Ground state of 27 particles with the Coulomb repulsion 1/r on an open cylinder

27 identical classical particles lie on the cylinder ρ = 1, 0 ≤ z ≤ 2 (ρ is the distance from the z axis). Each of the 351 pairs adds v = 1/r, with r the straight-line distance. Enclose the lowest energy E₀ over all configurations.

Bounds are rounded outwards (lower ones down, upper ones up). Gaps come from the printed bounds.

The tangent in r² at r = 2.04 gives v ≥ 0.73529 − 0.058896r² (rounded outwards). All points lie in a ball of squared radius 2, so Σ_pairs r² ≤ 1458, and E₀ ≥ 172.2. A regular 27-gon at ρ = 1 has the distances 0.232, 0.461, 0.684, 0.898, 1.099, 1.286, 1.455, 1.604, 1.732, 1.836, 1.916, 1.97, 1.997. Unrounded, they give v = 4.31, 2.17, 1.46, 1.11, 0.910, 0.778, 0.687, 0.623, 0.577, 0.545, 0.522, 0.508, 0.501, so E₀ ≤ 397.

The best of 600 numerical descents (point group Cs), with its particles grouped by place on the meridian, and with distances and energies from the unrounded positions:
particles | ρ | z | azimuths φ (°) | nearest r | Σv within
11 | 1 | 0 | 0 33 65 98 131 164 196 229 262 295 327 | 0.563 | 48.576
6 | 1 | 1.047 | 25 85 145 205 265 325 | 0.95 to 0.98 | 10.964
10 | 1 | 2 | 25 61 97 132 169 205 241 277 312 349 | 0.617 | 38.625
Pairs between rows add 41.400 (1 with 2), 45.904 (1 with 3), 39.525 (2 with 3). The total, verified and rounded up, gives E₀ ≤ 225.00.

Let K(x, x′) = Σ_m K_m(s, s′) cos m(φ − φ′), s being the place on the meridian. If each K_m is a positive semidefinite form in a few functions of s, then Σ_ij K, with i = j included, is a sum of squares. Subtracting it and sharing the one-body terms among the pairs gives E₀ ≥ 351 min [v − 2K(x, x′) + W(x) + W(x′)] with W = −K(x, x)/26. With functions adapted to the trial configuration above, a semidefinite program picks K at sampled positions, and the minimum is then bounded rigorously on small cells that cover all positions. Its dual, the relaxed optimum, is a pair distribution that no configuration need have. The table gives its (uncertified) particle count and mean z in zones cut midway between the rows above. Gaps are relative to 27a|v′(a)| = 43.9, with a = 0.615 the median nearest distance.
functions for m = 0, 1, … | relaxed optimum | lower bound | gap | seconds
4 3 2 1 | 12.33 at ≈0, 2.27 at 1.01, 12.4 at 2 | 205.6 | 44% | 4.3
5 4 3 3 3 | 11.09 at ≈0, 4.78 at 0.99, 11.13 at 2 | 218.98 | 14% | 4.7
7 5 5 5 4 4 3 1 | 10.67 at ≈0, 5.67 at 1, 10.66 at 2 | 223.89 | 2.5% | 5.5
9 8 8 7 7 7 6 5 4 3 1 | 10.46 at ≈0, 6.08 at 1, 10.46 at 2 | 224.82 | 0.41% | 9.2
11 10 9 9 9 9 8 8 7 6 5 4 3 | 10.47 at ≈0, 6.06 at 1, 10.47 at 2 | 224.82 | 0.41% | 6.5

A harmonic costs nothing on a thin ring where its own sum vanishes. On the trial's largest row, the unrounded angles give Σ_ij cos m(φ − φ′) = 2×10⁻⁸, 6×10⁻⁷, 0, 9×10⁻⁹, 0.0002, 0.0004, 2×10⁻⁸, 2×10⁻⁹, 1×10⁻⁵, 2×10⁻⁶, 121, 2×10⁻⁶ for m = 1 to 12. Of the best kernel's gap of 0.18 (with shares from unrounded values), 60% is the trial's Σ_ij K, led by m = 0 (58%). Passing from sampled positions to whole cells loses 6%, and the rest is pairs above the minimum.

The number n of particles with 0.5 < z < 1.5 is 6 in the trial and 6.06 in the best kernel's relaxed optimum. Once n is fixed, pairs with two, one or no particles there can have separate minima. For n = 6 a new kernel gives 15 × 0.62075 + 126 × 0.64142 + 210 × 0.64139 ≥ 224.82. One more kernel is made for n = 0 to 5 together and one for n = 7 to 27 together (27 s in all), and each n takes the best bound from any kernel, the earlier ones included:
n | E, at least
0 to 3 | 225.92
4 | 225.47
5 | 224.94
6 | 224.82
7 | 225.07
8 | 225.63
9 to 27 | 226.20
Bounds above 225.00 rule out all but n = 5 and 6 for a ground state. In all, 224.82 ≤ E₀ ≤ 225.00, a gap of 0.41% against the tangent's 120%.